Weighted clusters for the spin-1/2 Heisenberg model on the tetragonal lattice, J = (1, 0.5)

Spins 1/2 sit on the infinite tetragonal lattice (square layers in a simple stack). Its 3D cell has one site (A), and A(1,0,0) is A shifted by (1,0,0) cells. Each cell's three bonds form two symmetry classes:
class 1, J₁ = 1: A–A(1,0,0), A–A(0,1,0) (in a layer, making sheets)
class 2, J₂ = 0.5: A–A(0,0,1) (between layers, making chains)
H = Σ J Sᵢ·Sⱼ counts each bond once, with ħ = 1. Bound the ground-state energy per site, e.

Bounds are rounded outwards (lower ones down, upper ones up). Unless stated otherwise, gaps and percentages come from the printed numbers.

Let c₁, c₂ be the means of ⟨S·S⟩ over each class. Then e = 2c₁ + 0.5 c₂. Adding angular momenta shows 4c₁ ≥ −3/2 on a four-arm star (A, A(1,0,0), A(−1,0,0), A(0,1,0), A(0,−1,0)) and 4c₁ + 2c₂ ≥ −2 on a six-arm star (A, A(1,0,0), A(−1,0,0), A(0,1,0), A(0,−1,0), A(0,0,1), A(0,0,−1)). Multiplying by 0.25 and 0.25 and summing gives e ≥ −0.8750.

Any state bounds e from above. These repeat a unit along the given cell vectors, perhaps with commuting or disjoint gates on top, so that interval arithmetic can evaluate them on the infinite lattice.
optimized unit | repeated by | e ≤
two unentangled spins | (1,1,0) (1,0,1) (0,1,1) | −0.625 + 10⁻⁶
two spins with 6 commuting gates exp(−iθSᶻSᶻ), one a bond, in local axes | (1,1,0) (1,0,1) (0,1,1) | −0.7485
one 16-site cluster | (2,−1,−1) (1,2,1) (0,2,−2) | −0.7138
one 14-site cluster joined by three 4-site gates | (2,−1,1) (1,2,−1) (1,−1,−2) | −0.7445

For Anderson's cluster bound, spread one cell's total couplings, 2 for c₁ and 0.5 for c₂, over the matching terms in a cluster, to make an operator W. Averaged over its symmetry copies, ⟨W⟩ = e in the ground state, so e ≥ λ for its lowest eigenvalue λ. The weights can be tuned, and other terms added with weights that cancel over equivalent places, since neither changes that average. These are six of 44 clusters tried with tuned weights, each the best trade-off of bound and simplicity in its size range, except V, picked as a weaker contrast:
I, A with four of its six neighbours: A, A(0,0,1), A(0,0,−1), A(0,1,0), A(0,−1,0)
II, A with its six neighbours: A, A(0,0,1), A(0,0,−1), A(1,0,0), A(−1,0,0), A(0,1,0), A(0,−1,0)
III, a class-2 bond with nine of its ten neighbours: A, A(0,0,1), A(−1,0,0), A(−1,0,1), A(1,0,0), A(1,0,1), A(0,1,0), A(0,−1,0), A(0,1,1), A(0,−1,1), A(0,0,−1)
IV, a class-2 bond with its ten neighbours: A, A(0,0,1), A(0,0,−1), A(0,0,2), A(1,0,0), A(−1,0,0), A(0,1,0), A(0,−1,0), A(1,0,1), A(−1,0,1), A(0,1,1), A(0,−1,1)
V, a class-1 square with eight of its 16 neighbours: A, A(1,0,0), A(1,1,0), A(0,1,0), A(0,0,1), A(0,0,−1), A(1,0,1), A(1,0,−1), A(0,1,1), A(0,1,−1), A(1,1,1), A(1,1,−1)
VI, a class-1 bond with its ten neighbours and four further sites: A, A(1,0,0), A(−1,0,0), A(2,0,0), A(0,0,1), A(0,0,−1), A(1,0,1), A(1,0,−1), A(0,1,0), A(0,−1,0), A(1,1,0), A(1,−1,0), A(−1,1,0), A(−1,−1,0), A(2,1,0), A(2,−1,0)

The table has certified lower bounds on e, with the number of free weights in brackets. The gap is from a row's best bound to the best trial state's energy, relative to that energy's magnitude, 0.7485.
cluster | sites | bonds by class | equal weights | tuned weights | added pair terms | added four-site terms | gap | seconds
I | 5 | 2+2 | −1.0651 | none free | none free | none free | 42% | <0.1
II | 7 | 4+2 | −0.8519 | none free | none free | none free | 14% | <0.1
III | 11 | 8+6 | −0.9101 | −0.8477 (3) | −0.8470 (7) | −0.8470 (56) | 13% | 0.9
IV | 12 | 8+7 | −0.8958 | −0.8477 (2) | −0.8470 (3) | −0.8470 (10) | 13% | 0.9
V | 12 | 12+8 | −1.0368 | −1.0278 (1) | −1.0277 (2) | −1.0276 (14) | 37% | 1
VI | 16 | 19+4 | −0.9445 | −0.8364 (6) | −0.8223 (18) | not run | 9.9% | 15
On VI, tuned weights close 55% of the gap from −0.9445 and added pair terms 7.2%. The 11 sites of III beat the 12 of V by 0.1806.

Number the sites of VI from 1 to 16. Each row's terms share its weight evenly.
for | terms | equal weight | mean in a ground state of that W | tuned weight
c₁ | 1–2 | 2/19 | −0.276 | 0.43
c₁ | 1–3, 2–4 | 4/19 | −0.290 | 0.45
c₁ | 1–9, 1–10, 2–11, 2–12 | 8/19 | −0.291 | 0.89
c₁ | 3–13, 3–14, 4–15, 4–16 | 8/19 | −0.426 | 0.07
c₁ | 5–7, 6–8 | 4/19 | −0.576 | 0.01
c₁ | 9–11, 10–12 | 4/19 | −0.348 | 0.07
c₁ | 9–13, 10–14, 11–15, 12–16 | 8/19 | −0.473 | 0.08
c₂ | 1–5, 1–6, 2–7, 2–8 | 0.5 | −0.317 | 0.5
Equal weights let c₁ be −0.576 on 5–7 but −0.276 on the equivalent 1–2. Tuning gives these two terms the weights 0.0050 and 0.43, and both means become −0.349 in a mixture of the tuned W's lowest states. For total Sᶻ = 0, 1, 2, 3, 4, W's lowest levels are −0.8364, −0.8303, −0.8170, −0.7948, −0.7606, and no other sector goes below the least of them. With these rounded weights, interval Cholesky factorization proves W ≥ −0.8364, so e ≥ −0.8364.

That optimum still tells apart operators that the lattice makes equivalent. Added terms equalize the sets (a), (b) and (c) in turn, each the best of up to four tried, using eight of the twelve further free weights.
set | added terms | mean just before its turn | weight
(a) | S·S on 1–15, 1–16, 2–13, 2–14 | −0.195 | 0.21
(a) | S·S on 3–11, 3–12, 4–9, 4–10 | −0.268 | −0.06
(a) | S·S on 9–12, 10–11 | −0.269 | −0.06
(a) | S·S on 9–14, 10–13, 11–16, 12–15 | −0.269 | −0.09
(b) | S·S on 1–11, 1–12, 2–9, 2–10 | 0.230 | 0.08
(b) | S·S on 1–13, 1–14, 2–15, 2–16 | 0.230 | −0.34
(b) | S·S on 3–9, 3–10, 4–11, 4–12 | 0.236 | 0.26
(c) | S·S on 1–4, 2–3 | 0.229 | −0.05
(c) | S·S on 9–10, 11–12 | 0.229 | −0.05
(c) | S·S on 9–15, 10–16, 11–13, 12–14 | 0.235 | 0.01
(c) | S·S on 13–14, 15–16 | 0.239 | 0.09
The eight earlier weights are now 0.5, 0.49, 0.99, 0.01, 0.02, 0, −0.01, 0.5. With this rounding, W ≥ −0.8236, so e ≥ −0.8236, a gain of 0.0128. With unrounded weights, the three steps bring 85%, 8% and 7% of the gain. The table's −0.8223 comes from a separate certificate, with all 18 free weights tuned to seven decimals.

The best lower bound is the table's entry for VI with added pair terms, whose certificate isn't printed. So −0.8223 ≤ e ≤ −0.7485, which is 0.1235 to 0.1973 below the unentangled state's −0.625. Quantum Monte Carlo on 1000 sites at temperature 1/40 gives an uncertified −0.7654 ± 0.0001, 77% of the way from the lower bound to the upper.
uncertified mean | optimum of cluster VI | best trial state | difference × coefficient in e
c₁ | −0.3433 | −0.3123 | 0.0620
c₂ | −0.2714 | −0.2478 | 0.0118
The last column adds up to 0.0738, which is cluster VI's gap.

Retuning cluster IV, without added terms, at other values of J₂ gives these bounds, beside its uncertified means:
J₂ | e ≥ | c₁ | c₂
−0.1 | −0.7545 | −0.37 | 0.08
0.1 | −0.7568 | −0.37 | −0.15
0.3 | −0.7962 | −0.36 | −0.23
0.7 | −0.9050 | −0.35 | −0.30
0.9 | −0.9672 | −0.34 | −0.32
1.3 | −1.1043 | −0.32 | −0.36
Used as a trial state at another J₂, the original ground state has energy e + (c₂)(J₂ − 0.5), which can't be below that row's bound. Since e ≤ −0.7485, J₂ = 1.3 gives c₂ ≥ (−1.1043 + 0.7485)/0.8 ≥ −0.445 and J₂ = −0.1 gives c₂ ≤ (−0.7545 + 0.7485)/(−0.6) ≤ 0.010.